Is there a complete gap above band 2 of a rectangular lattice with plane group p2mg?

An atom in the infinite continuum has H = −∇² + V with

V = 3 cos y − 4 sin x sin y + 1.5 cos 2x.

The coordinates are the phases bᵢ·r of the cell's reciprocal basis, so ∇² = ∂x² + 1.5∂y², with energies in units of ħ²b₁²/2m. Reciprocal vectors G = (h, j) have integer entries, and |G|² = h² + 1.5j². Bound Δ = min E₃(k) − max E₂(k), over the whole Brillouin zone of the primitive cell.

Bounds are rounded outwards (lower ones down, upper ones up), and squared distances are rounded up. Percentages and bounds on Δ come from the printed numbers, unless marked “before rounding” or “by slope”.

Term by term V ≥ −(3×1 + 4×1 + 1.5×1) = −8.5, and subdividing the cell proves V ≥ v = −6.51. Treated as separate oscillators (uncertified), the wells give Δ ≈ 3.9.

well at (in units of π) | per primitive cell | V | curvatures κ | quanta √(2κ) | lowest level
(1/2, 0.70) | 2 | −6.50 | 7.50, 9.20 | 3.87, 4.29 | −2.42

Symmetry and time reversal leave 1/4 of the zone, a quadrilateral with corners Γ = (0, 0), X = (1/2, 0), Y = (0, 1/2) and S = (1/2, 1/2), where |k|² ≤ 5/8. Plane waves up to a cutoff give upper bounds. On the rest H(k) ≥ d(G) = (|G| − |k|max)² − 6.51. If every d exceeds 0.1, subtracting Σ V|G⟩⟨G|V/(d − 0.1) over them (Schur) gives a lower matrix, whose levels below 0.1 are lower bounds at every k. Where a coarse search puts the edges, the two matrices give:

G² up to | waves | least d | E₂ at Γ | E₃ at Γ
4 | 11 | (√5.5 − 0.791)² − 6.51 ≈ −4.1 | ≤ −2.05, no lower bound | ≤ 0.26, no lower bound
9 | 23 | (√10 − 0.791)² − 6.51 ≈ −0.9 | ≤ −2.63, no lower bound | ≤ −0.13, no lower bound
17.5 | 51 | (√22 − 0.791)² − 6.51 ≈ 8.7 | [−2.7383, −2.7340] | [−0.2755, −0.2689]
38.5 | 103 | (√40 − 0.791)² − 6.51 ≈ 24.1 | [−2.73563, −2.73562] | [−0.27165, −0.27163]

With 103 waves, the symmetry points and corners show that Δ ≤ −0.27 + 2.74 = 2.47:

k | levels for V = 0 | lower bands, roughly | E₂ | E₃
Γ | 0, 1 (×2) | −2.9 | [−2.74, −2.73] | [−0.28, −0.27]
X | 1/4 (×2), 7/4 (×4) | −2.8 | [−2.84, −2.83] | [0.01, 0.02]
Y | 3/8 (×2), 11/8 (×4) | −2.9 | [−2.74, −2.73] | [−0.27, −0.26]
S | 5/8 (×4) | −2.8 | [−2.83, −2.82] | [−0.02, −0.01]

In between, use that H(k) − |k|² is affine in k. Cut the domain into six cells and freeze the two lowest states of each centre. Their top Ritz value is at least E₂ and convex in k, so the corners prove E₂ ≤ −2.63:

corners | top Ritz value there
Γ, (0, 1/4), (1/4, 1/4) | −2.68, −2.71, −2.71
Γ, (1/4, 0), (1/4, 1/4) | −2.68, −2.74, −2.71
(0, 1/4), Y, (1/4, 1/4) | −2.71, −2.68, −2.71
(1/4, 0), X, (1/4, 1/4) | −2.74, −2.78, −2.71
(1/4, 1/4), Y, S | −2.72, −2.63, −2.74
(1/4, 1/4), X, S | −2.73, −2.72, −2.71

For E₃, cut the domain afresh, and in each cell add to the lower matrix a large multiple of the projector on the centre's two lowest states. That has rank two, so the least eigenvalue μ is still at most E₃. For any point c, μ − |k − c|² is concave in k, so its least value at the corners bounds the whole cell. With rounded entries this gives E₃ ≥ −0.36:

corners | μ there | c | squared distance to c | least difference
Γ, (0, 1/4), (1/4, 1/4) | −0.29, −0.28, −0.23 | (0.02, 0.11) | 0.02, 0.03, 0.09 | −0.32
Γ, (1/4, 0), (1/4, 1/4) | −0.32, −0.20, −0.21 | (0.04, 0.04) | 0.01, 0.05, 0.12 | −0.33
(0, 1/4), Y, (1/4, 1/4) | −0.28, −0.28, −0.23 | (0.02, 0.38) | 0.03, 0.03, 0.08 | −0.31
(1/4, 0), X, (1/4, 1/4) | −0.20, −0.03, −0.21 | (0.25, 0.14) | 0.03, 0.10, 0.02 | −0.23
(1/4, 1/4), Y, S | −0.20, −0.35, −0.09 | (0.01, 0.5) | 0.16, 0.01, 0.25 | −0.36
(1/4, 1/4), X, S | −0.22, −0.06, −0.09 | (0.27, 0.27) | 0.01, 0.17, 0.14 | −0.23

Conversely, E₂ ≥ −2.735630 at Γ and E₃ ≤ −0.271637 there too, so Δ ≤ 2.463993. The slack is the distance to that, as a share of its size. Now bisect the worst cell repeatedly, each half keeping its parent's bound if that is better. Here the corner values and distances aren't rounded. For comparison, the last column uses only that √(E + 6.51) has slope at most 1 in k, with at least as many cells.

cells | max E₂ ≤ | min E₃ ≥ | Δ ≥ | slack | time | Δ ≥, by slope
2 + 2 | −2.51 | −0.48 | 2.03 | 18% | 19 ms | −1.41
6 + 6 | −2.63 | −0.35 | 2.28 | 7.5% | 74 ms | 0.17
24 + 24 | −2.722 | −0.276 | 2.446 | 0.73% | 0.3 s | 1.29
100 + 100 | −2.73483 | −0.27165 | 2.46318 | 0.033% | 1.4 s | 1.94
400 + 100 | −2.735626 | −0.271644 | 2.463982 | 0.00045% | 2.9 s | 2.23

So 2.463982 ≤ Δ ≤ 2.463993, and the gap is complete. Before rounding, the cutoff's uncertainty in the two levels behind the upper bound makes up 90% of this interval. Discarding the cells whose bounds rule them out puts the maximum within 0.11 of Γ and the minimum within 0.06 of Γ, up to symmetry. The oscillator estimate is about 1.6 times the gap.

The same proof at other depths gives:

V scaled by | max E₂ | min E₃ | Δ
0.25 | [0.37, 0.39] | [0.85, 0.86] | [0.46, 0.49]
0.5 | [−0.57, −0.55] | [0.69, 0.70] | [1.24, 1.27]
0.75 | [−1.62, −1.60] | [0.25, 0.26] | [1.85, 1.88]
1 | [−2.735630, −2.735626] | [−0.271644, −0.271637] | [2.463982, 2.463993]